Effective mass along ∇x from the ground state's density, in a centred rectangular lattice with plane group cm

In the infinite continuum, H = −∇² + (∇²√ρ)/√ρ has ground state √ρ, where

ρ = 1 + 0.7 C₁ − 0.5 C₂
C₁ = cos x sin y
C₂ = cos 3x cos y

The coordinates are the phases of the reciprocal basis vectors, in which ∇² = ∂x² + 2∂y². For small k along ∇x the lowest band is φ|k|². Bound φ = m/m*, which is also a mean-field condensate's superfluid fraction at this density.

Bounds are rounded outwards (lower ones down, upper ones up). Percentages come from the printed numbers.

For periodic u, the state √ρ exp(iκ(x + u)) has energy κ²J, where J = ⟨ρ|∇(x + u)|²⟩ is a mean over the cell. The best u is exact to order κ², so φ = min J. Subdividing the cell proves 0.13 ≤ ρ ≤ 1.87, so φ ≥ 0.13. By Cauchy–Schwarz, any conserved current also gives a lower bound. A uniform one gives φ ≥ 1/⟨1/ρ⟩ ≥ 0.75, and straight streamlines (Leggett) the mean of each line's harmonic mean, φ ≥ 0.76. At fixed x, ρ averages to 1, so no u(x) improves on φ ≤ 1.

Any u has a residual r = ∇·ρ∇(x + u), and correcting it would lower J by exactly ⟨r (−∇·ρ∇)⁻¹ r⟩. Replacing ρ there by its extremes puts the minimum between J − R/0.13 and J − R/1.87, where R = ⟨r (−∇²)⁻¹ r⟩. These eight waves are needed, with −∇²f = tf:

wave | t | mean square
f₁ = sin x sin y | 3 | 1/4
f₂ = sin 3x cos y | 11 | 1/4
f₃ = sin 2x | 4 | 1/2
f₄ = sin 2x sin 2y | 12 | 1/4
f₅ = sin 2x cos 2y | 12 | 1/4
f₆ = sin 4x sin 2y | 24 | 1/4
f₇ = sin 6x | 36 | 1/2
f₈ = sin 6x cos 2y | 44 | 1/4

∇x·∇C₁ = −f₁ and ∇x·∇C₂ = −3 f₂. So u = 0 has r = −0.7 f₁ + 1.5 f₂ and R = 0.7²×(1/4)/3 + 1.5²×(1/4)/11 ≈ 0.09197, giving 0.29 ≤ φ ≤ 0.96, which gains nothing from below. Next vary u in f₁ and f₂.

−∇·(C₁∇f₁) = (1/2) f₃ − (3/2) f₅
−∇·(C₂∇f₁) = −(1/2) f₄ + 2 f₆
−∇·(C₁∇f₂) = (5/2) f₄ + 4 f₆
−∇·(C₂∇f₂) = (9/2) f₇ + (11/2) f₈

With coefficients c₁ and c₂, J = 1 + 0.35 c₁ − 0.75 c₂ + 0.75 c₁² + 2.75 c₂². Near its minimum, u = −0.23 f₁ + 0.14 f₂ has J ≈ 0.9081 and
r = −0.01 f₁ − 0.04 f₂ + 0.0805 f₃ − 0.1875 f₄ − 0.2415 f₅ − 0.622 f₆ + 0.315 f₇ + 0.385 f₈.
Then R ≈ 0.00905 (its largest parts being 45% from f₆, 15% from f₇ and 13% from f₅), so 0.838 ≤ φ ≤ 0.904. The best u has the symmetry of ∇x·∇ρ, and all such waves up to a cutoff give:

symmetrized waves in u | J ≤ | φ ≥ | φ ≤ | width/(1 − φ) | time
5 with t ≤ 11 | 0.908 | 0.843 | 0.903 | 58% | 1 ms
12 with t ≤ 24 | 0.901 | 0.874 | 0.899 | 24% | 1 ms
29 with t ≤ 51 | 0.8966 | 0.8929 | 0.8964 | 3.4% | 0.9 ms
65 with t ≤ 123 | 0.89589 | 0.89559 | 0.89587 | 0.27% | 1 ms
144 with t ≤ 267 | 0.8958191 | 0.8958106 | 0.8958185 | 0.0076% | 2 ms
318 with t ≤ 587 | 0.89581691 | 0.89581683 | 0.89581690 | 6.7×10⁻⁵% | 7 ms

So 1.11629954 ≤ m*/m ≤ 1.11629964. Second order in ρ − 1 gives 1 − 0.09197, which is provably too high, by about 12% of 1 − φ. Along ∇y, φ lies in [0.891, 0.892], so that direction is heavier.

Changing the modulation gives:

ρ | second order | certified φ
1 + 0.35 C₁ − 0.25 C₂ | 0.977 | [0.976, 0.977]
1 − 0.5 C₂ | 0.949 | [0.946, 0.947]
1 + 0.7 C₁ | 0.959 | [0.956, 0.957]